Charge transfer with three strictly correlated electrons on 10 sites of a simple cubic lattice

A finite lattice model has three electrons, at most one per site. The sites are A (1,1,0), B (0,2,0), C (1,0,1), D (0,1,1), E (1,1,1), F (2,1,1), G (0,2,1), H (1,2,1), J (1,1,2), K (0,2,2). The screened pair energy 120 exp(−r/2)/r is rounded to w = 73, 42, 29, 22, 18, 14 at squared distances r² = 1, 2, 3, 4, 5, 6. For 0 ≤ x ≤ 0.45 the mean occupations are ρ = A 0.4, B 0.45 − x, C 0.3, D 0.3, E 0.5 − x, F 0.6 − x, G 0.4, H 0.05 + x, J x, K x. A plan is a mixture of configurations (lists of occupied sites) with these means, and V(x) is the least mean repulsion of any plan.

The pair energies are
   B  C  D  E  F  G  H  J  K
A 42 42 42 73 42 29 42 22 14
B    14 42 29 14 73 42 14 22
C       42 73 42 18 22 42 14
D          73 22 73 42 42 42
E             73 42 73 73 29
F                18 42 42 14
G                   73 29 73
H                      42 42
J                         42

Lower bounds. For a potential u on the sites, let c be the least of repulsion minus summed u over the 120 configurations. Averaging over a plan gives V(x) ≥ c + Σ u_i ρ_i(x), a line of slope u_H + u_J + u_K − u_B − u_E − u_F. Each u below is optimal at the stated x, and a configuration that attains c is in brackets.
1. At x = 0, u = (47, 19, 36, 53, 91, 36, 36, 47, 27, 0) has c = 89 − 119 = −30 (ACG) and Σuρ = 137.9 − 72x, so V ≥ 107.9 − 72x.
2. At x = 0.45, u = (36, 0, 16, 64, 82, 16, 46, 64, 36, 36) has c = 126 − 164 = −38 (ADH) and Σuρ = 110.6 + 38x, so V ≥ 72.6 + 38x.
3. Lines 1 and 2 cross at x ≈ 0.32, where u = (36, 0, 36, 44, 82, 36, 24, 44, 38, 16) has c = 70 − 88 = −18 (ACK) and Σuρ = 112.8 − 20x, so V ≥ 94.8 − 20x.
4. Lines 1 and 3 cross at x ≈ 0.25, where u = (36, 0, 34, 36, 80, 34, 10, 36, 34, 0) has c = 106 − 106 = 0 (ACH) and Σuρ = 101.6 − 44x, so V ≥ 101.6 − 44x.
5. Lines 2 and 3 cross at x ≈ 0.38, where u = (36, 0, 34, 64, 100, 34, 55, 64, 45, 36) has c = 116 − 172 = −56 (AEK) and Σuρ = 139.4 + 11x, so V ≥ 83.4 + 11x.
6. Lines 1 and 4 cross at x ≈ 0.23, where u = (45, 9, 34, 45, 89, 34, 28, 45, 25, 0) has c = 89 − 107 = −18 (ACG) and Σuρ = 124.1 − 62x, so V ≥ 106.1 − 62x.
7. Lines 3 and 4 cross at x ≈ 0.28, where u = (36, 0, 34, 36, 80, 34, 18, 44, 34, 8) has c = 106 − 114 = −8 (ACH) and Σuρ = 105.2 − 28x, so V ≥ 97.2 − 28x.
8. Lines 3 and 5 cross at x ≈ 0.37, where u = (36, 0, 36, 53, 91, 36, 42, 53, 38, 25) has c = 116 − 152 = −36 (AEK) and Σuρ = 127.65 − 11x, so V ≥ 91.65 − 11x.
9. Lines 1 and 6 cross at x = 0.18, where u = (47, 13, 36, 47, 91, 36, 30, 47, 27, 0) has c = 89 − 113 = −24 (ACG) and Σuρ = 131 − 66x, so V ≥ 107 − 66x.

Upper bounds. At both ends, and wherever the highest line changes, a plan attains it:
x = 0: 0.2 AEG + 0.15 BCE + 0.15 BDF + 0.15 BEF + 0.1 ADF + 0.1 AFG + 0.1 CFG + 0.05 CDH costs 0.2·144 + 0.15·116 + 0.15·78 + 0.15·116 + 0.1·106 + 0.1·89 + 0.1·78 + 0.05·106 = 107.9.
Lines 1 and 9, x = 0.9/6 = 0.15: 0.2 CDH + 0.15 AGJ + 0.15 BEF + 0.15 BEK + 0.1 ADF + 0.1 AFG + 0.1 CFG + 0.05 AEG costs 0.2·106 + 0.15·80 + 0.15·116 + 0.15·80 + 0.1·106 + 0.1·89 + 0.1·78 + 0.05·144 = 97.1.
Lines 9 and 6, x = 0.9/4 = 0.225: 0.225 AGJ + 0.225 BEK + 0.125 CFG + 0.1 ADF + 0.1 CDH + 0.1 DFH + 0.075 ACH + 0.05 EFG costs 0.225·80 + 0.225·80 + 0.125·78 + 0.1·106 + 0.1·106 + 0.1·106 + 0.075·106 + 0.05·133 = 92.15.
Lines 6 and 4, x = 4.5/18 = 0.25: 0.25 AGJ + 0.2 BEK + 0.15 CFG + 0.15 DFH + 0.1 CDH + 0.05 ACH + 0.05 ADF + 0.05 AEK costs 0.25·80 + 0.2·80 + 0.15·78 + 0.15·106 + 0.1·106 + 0.05·106 + 0.05·106 + 0.05·116 = 90.6.
Lines 4 and 7, x = 4.4/16 = 0.275: 0.275 AGJ + 0.175 BEK + 0.15 CDH + 0.15 DFH + 0.125 CFG + 0.05 AEK + 0.05 AFK + 0.025 ACH costs 0.275·80 + 0.175·80 + 0.15·106 + 0.15·106 + 0.125·78 + 0.05·116 + 0.05·70 + 0.025·106 = 89.5.
Lines 7 and 3, x = 2.4/8 = 0.3: 0.3 AGJ + 0.15 BEK + 0.15 CDH + 0.15 DFH + 0.1 CFG + 0.05 AEK + 0.05 AFK + 0.05 CHK costs 0.3·80 + 0.15·80 + 0.15·106 + 0.15·106 + 0.1·78 + 0.05·116 + 0.05·70 + 0.05·78 = 88.8.
Lines 3 and 8, x = 3.15/9 = 0.35: 0.35 AGJ + 0.15 CHK + 0.15 DFH + 0.1 BEK + 0.1 CDH + 0.05 AEK + 0.05 CFG + 0.05 DFK costs 0.35·80 + 0.15·78 + 0.15·106 + 0.1·80 + 0.1·106 + 0.05·116 + 0.05·78 + 0.05·78 = 87.8.
Lines 8 and 5, x = 8.25/22 = 0.375: 0.375 AGJ + 0.2 CHK + 0.125 DFH + 0.1 CDH + 0.075 BEK + 0.075 DFK + 0.025 AEK + 0.025 EFG costs 0.375·80 + 0.2·78 + 0.125·106 + 0.1·106 + 0.075·80 + 0.075·78 + 0.025·116 + 0.025·133 = 87.525.
Lines 5 and 2, x = 10.8/27 = 0.4: 0.4 AGJ + 0.2 CHK + 0.1 CDH + 0.1 DFH + 0.1 DFK + 0.05 BEK + 0.05 EHK costs 0.4·80 + 0.2·78 + 0.1·106 + 0.1·106 + 0.1·78 + 0.05·80 + 0.05·144 = 87.8.
x = 0.45: 0.4 AGJ + 0.25 CHK + 0.1 DFK + 0.05 CDH + 0.05 DFH + 0.05 DHJ + 0.05 DHK + 0.05 EHK costs 0.4·80 + 0.25·78 + 0.1·78 + 0.05·106 + 0.05·106 + 0.05·126 + 0.05·126 + 0.05·144 = 89.7.
Mixing neighbouring plans attains it in between, so V is exact throughout. Its greatest sag below its end-to-end chord is 7.28, and relative to that the largest gap was 49% with 2 lines, 10% with 3, 6.4% with 4, 6.2% with 5 and 2.5% with 6 to 8.

At a kink two potentials are optimal, so their difference stops a combination of counts n from fluctuating:
x | slope | in every optimal plan
0.15 | −72 → −66 | n(BDG) = 1
0.225 | −66 → −62 | n(K) − n(B) = 0
0.25 | −62 → −44 | 2n(J) + n(CFK) − n(G) = 1
0.275 | −44 → −28 | n(GHK) = 1
0.3 | −28 → −20 | 4n(DK) + 3n(G) + 2n(J) + n(CEF) = 5, and also n(DGK) = 1
0.35 | −20 → −11 | 2n(G) + n(DEHK) = 2
0.375 | −11 → 11 | 2n(G) − 2n(E) − 4n(J) − 11n(AB) − 13n(CF) = −13, and also n(ABCF) = 1
0.4 | 11 → 38 | 2n(CEF) + n(GJ) = 2
For any bias b between 11 and 38, V(x) − bx is least at x = 0.4.